Three-spin clusters in a Heisenberg magnet on a graph of six sites and ten bonds

Site i has spin sᵢ and spin vector Sᵢ (ħ = 1). Enclose the lowest eigenvalue E₀ of
  (a) H = 4S₁·S₂ + 4S₁·S₃ + 4S₁·S₄ + 2S₂·S₄ + 3S₂·S₅ + 4S₂·S₆ + 2S₃·S₄ + 3S₃·S₅ + 4S₃·S₆ + 4S₄·S₆, with all spins 1/2
  (b) H = 3S₁·S₂ + 3S₁·S₃ + 2S₁·S₄ + 2S₂·S₄ + S₂·S₅ + 3S₂·S₆ + 2S₃·S₄ + S₃·S₅ + 3S₃·S₆ + 2S₄·S₆, with all spins 1/2
  (c) H = S₁·S₂ + S₁·S₃ + 2S₁·S₄ + S₂·S₄ + 4S₂·S₅ + S₂·S₆ + S₃·S₄ + 4S₃·S₅ + S₃·S₆ + 2S₄·S₆, with all spins 1/2

Bounds are rounded outwards (lower ones down, upper ones up). Percentages come from the rounded numbers as printed.

(a) Giving each term its own lowest eigenvalue, E₀ ≥ −51/2. On the doublets of three spins ½, the swaps 2Sᵢ·Sⱼ + ½ act as reflections in mirrors 60° apart. So a cluster with couplings u, v, w has the levels −(u + v + w)/4 ± R/2, with R² = u² + v² + w² − uv − uw − vw, and a quartet at (u + v + w)/4. Split H into these parts:
  (5/2)S₁·S₂ + (5/2)S₂·S₅ has R² = 25/4 + 25/4 − 25/4 = 25/4, minimum −5/2
  (3/2)S₁·S₂ + (3/2)S₂·S₆ has R² = 9/4 + 9/4 − 9/4 = 9/4, minimum −3/2
  2S₁·S₃ + 2S₁·S₄ + 2S₃·S₄ has R² = 4 + 4 + 4 − 4 − 4 − 4 = 0, minimum −3/2
  (1/2)S₁·S₃ + (1/2)S₃·S₅ has R² = 1/4 + 1/4 − 1/4 = 1/4, minimum −1/2
  (3/2)S₁·S₃ + (3/2)S₃·S₆ has R² = 9/4, minimum −3/2
  2S₁·S₄ + 2S₄·S₆ has R² = 4 + 4 − 4 = 4, minimum −2
  2S₂·S₄ + 2S₂·S₆ + 2S₄·S₆ has R² = 0, minimum −3/2
  (1/2)S₂·S₅ + (1/2)S₂·S₆ has R² = 1/4, minimum −1/2
  (5/2)S₃·S₅ + (5/2)S₃·S₆ has R² = 25/4, minimum −5/2
The shared terms add up: 5/2 + 3/2 = 4 for S₁·S₂; 5/2 + 1/2 = 3 for S₂·S₅; 3/2 + 2 + 1/2 = 4 for S₂·S₆; 2 + 1/2 + 3/2 = 4 for S₁·S₃; 2 + 2 = 4 for S₁·S₄, S₄·S₆; 1/2 + 5/2 = 3 for S₃·S₅; 3/2 + 5/2 = 4 for S₃·S₆. So E₀ ≥ −14.

For an upper bound, take 2a + 2b + c, where a = (1,2)(3,5)(4,6), b = (1,4)(2,5)(3,6), c = (1,6)(2,3)(4,5) are products of singlets (↑↓ − ↓↑)/√2. Between two of them, Sᵢ·Sⱼ is −3/4 or 3/4 times the overlap if their bonds link i to j in an odd or even number of steps, and otherwise 0. So
  ⟨a|H|a⟩ = (3/4)(−4 − 3 − 4) = −33/4
  ⟨a|b⟩ = 1/4, ⟨a|H|b⟩ = (3/16)(−4 − 4 − 4 + 2 − 3 − 4 + 2 − 3 − 4 − 4) = −39/8
  ⟨a|c⟩ = −1/4, ⟨a|H|c⟩ = (−3/16)(−4 + 4 + 4 − 2 + 3 + 4 + 2 − 3 − 4 − 4) = 0
  ⟨b|H|b⟩ = (3/4)(−4 − 3 − 4) = −33/4
  ⟨b|c⟩ = −1/4, ⟨b|H|c⟩ = (−3/16)(−4 + 4 − 4 + 2 − 3 + 4 − 2 + 3 − 4 + 4) = 0
  ⟨c|H|c⟩ = (3/4)(0) = 0
and ⟨H⟩ = [4·(−33/4) + 8·(−39/8) + 4·(−33/4)]/[4 + 8·(1/4) + 4·(−1/4) + 4 + 4·(−1/4) + 1] = −35/3 ≤ −11.6666.

Hence −14 ≤ E₀ ≤ −11.6666, a gap of 20% of the trial energy's depth below the spectrum's mean (at 0). Numerically (uncertified) E₀ ≈ −11.7944, so the lower bound has 95% of the slack.

(b) Term by term, E₀ ≥ −33/2. Split H into these parts:
  (1/2)S₁·S₂ + (1/2)S₁·S₄ + (1/2)S₂·S₄ has R² = 1/4 + 1/4 + 1/4 − 1/4 − 1/4 − 1/4 = 0, minimum −3/8
  S₁·S₂ + S₂·S₅ has R² = 1 + 1 − 1 = 1, minimum −1
  (3/2)S₁·S₂ + (3/2)S₂·S₆ has R² = 9/4, minimum −3/2
  (3/2)S₁·S₃ + (3/2)S₁·S₄ + (3/2)S₃·S₄ has R² = 9/4 + 9/4 + 9/4 − 9/4 − 9/4 − 9/4 = 0, minimum −9/8
  (3/2)S₁·S₃ + (3/2)S₃·S₆ has R² = 9/4, minimum −3/2
  (3/2)S₂·S₄ + (3/2)S₂·S₆ + (3/2)S₄·S₆ has R² = 0, minimum −9/8
  (1/2)S₃·S₄ + (1/2)S₃·S₆ + (1/2)S₄·S₆ has R² = 0, minimum −3/8
  S₃·S₅ + S₃·S₆ has R² = 1, minimum −1
Here 1/2 + 1 + 3/2 = 3 for S₁·S₂; 1/2 + 3/2 = 2 for S₁·S₄, S₂·S₄; 3/2 + 3/2 = 3 for S₂·S₆, S₁·S₃; 3/2 + 1/2 = 2 for S₃·S₄, S₄·S₆; 3/2 + 1/2 + 1 = 3 for S₃·S₆. So E₀ ≥ −8.

For an upper bound, take the state with
  S₂ + S₃ + S₄ (spin 3/2) and S₁ + S₅ + S₆ (spin 3/2) coupled to spin 0, with scalar product −15/4
In a group of sites at its largest spin p, Sᵢ acts as sᵢ/p times the group's spin, and an inner bond gives sᵢsⱼ. This gives ⟨H⟩ = 3·(−5/12) + 3·(−5/12) + 2·(−5/12) + 2·(1/4) − 5/12 + 3·(−5/12) + 2·(1/4) − 5/12 + 3·(−5/12) + 2·(−5/12) = −13/2 = −6.5.

Hence −8 ≤ E₀ ≤ −6.5, a gap of 23% of the trial energy's depth below the spectrum's mean (at 0). Numerically E₀ ≈ −6.5000, so the lower bound has all of the slack.

(c) Term by term, E₀ ≥ −27/2. Split H into these parts:
  S₁·S₂ + S₂·S₅ has R² = 1, minimum −1
  S₁·S₃ + S₁·S₄ + S₃·S₄ has R² = 1 + 1 + 1 − 1 − 1 − 1 = 0, minimum −3/4
  S₁·S₄ + S₄·S₆ has R² = 1, minimum −1
  3S₂·S₅ + 3S₃·S₅ has R² = 9 + 9 − 9 = 9, minimum −3
  S₂·S₄ + S₂·S₆ + S₄·S₆ has R² = 0, minimum −3/4
  S₃·S₅ + S₃·S₆ has R² = 1, minimum −1
Here 1 + 3 = 4 for S₂·S₅; 1 + 1 = 2 for S₁·S₄, S₄·S₆; 3 + 1 = 4 for S₃·S₅. So E₀ ≥ −15/2 = −7.5.

For an upper bound, take a + b + c + d, where a = (1,2)(3,5)(4,6), b = (1,3)(2,5)(4,6), c = (1,4)(2,5)(3,6), d = (1,4)(2,6)(3,5). Between two of them, Sᵢ·Sⱼ is −3/4 or 3/4 times the overlap if their bonds link i to j in an odd or even number of steps, and otherwise 0. So
  ⟨a|H|a⟩ = (3/4)(−1 − 4 − 2) = −21/4
  ⟨a|b⟩ = 1/2, ⟨a|H|b⟩ = (3/8)(−1 − 1 − 4 − 4 − 2) = −9/2
  ⟨a|c⟩ = 1/4, ⟨a|H|c⟩ = (3/16)(−1 − 1 − 2 + 1 − 4 − 1 + 1 − 4 − 1 − 2) = −21/8
  ⟨a|d⟩ = 1/2, ⟨a|H|d⟩ = (3/8)(−1 − 2 + 1 − 1 − 4 − 2) = −27/8
  ⟨b|H|b⟩ = (3/4)(−1 − 4 − 2) = −21/4
  ⟨b|c⟩ = 1/2, ⟨b|H|c⟩ = (3/8)(−1 − 2 − 4 + 1 − 1 − 2) = −27/8
  ⟨b|d⟩ = 1/4, ⟨b|H|d⟩ = (3/16)(−1 − 1 − 2 + 1 − 4 − 1 + 1 − 4 − 1 − 2) = −21/8
  ⟨c|H|c⟩ = (3/4)(−2 − 4 − 1) = −21/4
  ⟨c|d⟩ = 1/2, ⟨c|H|d⟩ = (3/8)(−2 − 4 − 1 − 4 − 1) = −9/2
  ⟨d|H|d⟩ = (3/4)(−2 − 1 − 4) = −21/4
and ⟨H⟩ = [−21/4 + 2·(−9/2) + 2·(−21/8) + 2·(−27/8) − 21/4 + 2·(−27/8) + 2·(−21/8) − 21/4 + 2·(−9/2) − 21/4]/[1 + 2·(1/2) + 2·(1/4) + 2·(1/2) + 1 + 2·(1/2) + 2·(1/4) + 1 + 2·(1/2) + 1] = −7.

Hence −7.5 ≤ E₀ ≤ −7, a gap of 7.1% of the trial energy's depth below the spectrum's mean (at 0). Numerically E₀ ≈ −7.0000, so the lower bound has all of the slack.